Three qubits on a chain with XX coupling, and one mode with bond coupling

With Pauli matrices X, Y, Z and an untruncated oscillator a, in units of a's quantum,
H = Z₁ + Z₂ + Z₃ + 0.25(X₁X₂ + X₂X₃) + a†a + 0.8(X₁X₂ − X₂X₃)(a + a†).
Bound the ground energy E from below, by sums of squares and by constraints on the ground state's moments.

Bounds are rounded outwards (lower ones down, upper ones up). Gaps and percentages come from the printed numbers, unless stated otherwise.

H is real and commutes with Z₁Z₂Z₃ and the relabelling (3 → 1, 1 → 3, a → −a). A Ritz state with up to 16 quanta gives E ≤ −3.494853, which is S ≈ 0.464 below the uncoupled level at −3.031. Dropping the square A†A with A = 0.8(X₁X₂ − X₂X₃) + a leaves −1.28 + Z₁ + Z₂ + Z₃ + 0.25(X₁X₂ + X₂X₃) + 1.28X₁X₃, so E ≥ −4.6648, a gap of 2.5 S.

Any other squares A†A may be dropped too, if what remains acts on the qubits alone. Letting A combine a, a† and qubit operators of the same symmetry gives −3.6002, closing 91% of that gap. Further terms in A, the best pair first, with the runners-up in brackets:
X₁X₃a and X₁X₃a†: −3.5057, 99% closed (in their place, the pair with Y₁Z₂Y₃a would reach about −3.5278 and that with Z₂a −3.5396).

Pruned and rounded, such a certificate is H = R + Σ Qᵢⱼvᵢ†vⱼ, with Q positive semidefinite and given by its lower triangle:
v = (X₁X₂ − X₂X₃, i(X₁Y₂ − Y₂X₃), i(Y₁X₂ − X₂Y₃), i(X₁Y₂Z₃ − Z₁Y₂X₃), a, a†, X₁X₃a, X₁X₃a†),
Q = [0.658; −0.022, 0.004; −0.258, 0.01, 0.105; 0.258, −0.01, −0.103, 0.105; 0.409, −0.007, −0.155, 0.155, 0.332; 0.38, −0.019, −0.155, 0.155, 0.189, 0.257; −0.326, 0.004, 0.122, −0.122, −0.184, −0.184, 0.243; 0.315, −0.008, −0.122, 0.122, 0.184, 0.184, −0.189, 0.168].
Expanding reproduces H's terms with oscillators, here up to adjoints and relabelling:
X₁X₂a: 0.409 + 0.38 + 0.326 − 0.315 = 0.8
a†a: 0.332 + 0.257 + 0.243 + 0.168 = 1
iX₁Y₂a: 0.007 − 0.019 + 0.004 + 0.008 = 0
iY₁X₂a: 0.155 − 0.155 = 0
Y₁Y₂a: 0.122 − 0.122 = 0
X₁X₂Z₃a: 0.122 − 0.122 = 0
iX₁Y₂Z₃a: −0.155 + 0.155 = 0
a²: 0.189 − 0.189 = 0
X₁X₃a²: 0.184 − 0.184 = 0
X₁X₃a†a: −2·0.184 + 2·0.184 = 0
What remains is R = −2.169 + 0.504(Z₁ + Z₃) + 0.912Z₂ + 0.25(X₁X₂ + X₂X₃) + 0.496(Z₁Z₂ + Z₂Z₃) + 0.956X₁X₃ + 0.42Y₁Y₃ + 0.5X₁Z₂X₃ + 0.412Z₁Z₂Z₃, whose lowest eigenvalue gives E ≥ −3.545. This short version closes 96% of the first gap.

Allowing every A that is linear in the oscillator is the same as minimizing ⟨H⟩ over moments of degree 2 with all ⟨A†A⟩ ≥ 0, and gives −3.4961. An eigenstate also has ⟨[H, O]⟩ = 0, which that optimum violates. Of the most violated cases, these four gain most, with shares from unrounded bounds:
[H, X₁X₃a²] = 1.6(X₁X₂a − X₂X₃a) − 2X₁X₃a² + 2i(X₁Y₃a² + Y₁X₃a²) has the mean 0.018. Imposed alone, it closes 1.5% of what is left.
[H, Y₁Z₂Y₃a²] = 1.6(Y₁Y₂Z₃a − Z₁Y₂Y₃a) − 2i(X₁Z₂Y₃a² + Y₁Z₂X₃a²) − 2Y₁Z₂Y₃a² has the mean 0.018. Imposed alone, it closes 1.5% of what is left.
[H, X₁X₂a] = −0.8 + 0.8X₁X₃ − X₁X₂a + 2i(X₁Y₂a + Y₁X₂a) has the mean 0.0033. Imposed alone, it closes under 1% of what is left.
[H, Y₁Y₂Z₃a] = 0.8(Y₁Z₂Y₃ + Z₁Z₂Z₃) − 2i(X₁Y₂Z₃a + Y₁X₂Z₃a) − Y₁Y₂Z₃a has the mean 0.0033. Imposed alone, it closes under 1% of what is left.
A ground state has ⟨O†[H, O]⟩ ≥ 0 as well, since O cannot lower its energy. One case limits the fourth moment:
O = a²: ⟨1.6(X₁X₂a†²a − X₂X₃a†²a) + 2a†²a²⟩ ≤ 0.

In the table O runs over the products whose commutator fits the degree, and ⟨Oᵢ†[H, Oⱼ]⟩ is a positive matrix. A row keeps the bound from a subset of its constraints if that came out higher.
constraints | moments | lower bound | gap/S | time
degree 2: squares | 59 | −3.4961 | 0.0027 | 20 ms
and [H, O] | 59 | −3.49511 | 5.5e-4 | 20 ms
and O†[H, O] | 59 | −3.49511* | 5.5e-4 | 0.1 s
degree 4: squares alone | 137 | −3.4961 | 0.0027 | 0.2 s
and O†[H, O] for O = a² | 137 | −3.49521 | 7.7e-4 | 70 ms
and [H, O] | 137 | −3.494886 | 7.1e-5 | 0.1 s
and O†[H, O] | 137 | −3.494886* | 7.1e-5 | 2 s
*Proved, but the solver was too inaccurate to tell whether these constraints give more.
Squares of degree 4 alone gain nothing, as their quartic terms cannot cancel. The solver's residuals are bounded with the ground state's ‖aᵏψ‖ ≤ 1.6ᵏ, which follows from taking those powers for O. Maximizing ⟨H⟩ under the last row's constraints gives E ≤ −3.4920 with no trial state.

With ⟨H⟩ held below the Ritz bound, the sixth row encloses these moments of the equal mixture of ground states:
moment | first row's optimum (uncertified) | proved
⟨Z₁⟩ | −0.770 | [−0.7695, −0.7686]
⟨Z₂⟩ | −0.676 | [−0.675, −0.673]
⟨X₁X₂⟩ | −0.063 | [−0.0621, −0.0618]
⟨X₁X₂a⟩ | −0.618 | [−0.623, −0.620]
⟨a²⟩ | 0.989 | [0.992, 0.996]
⟨a†a⟩ | 0.730 | [0.734, 0.739]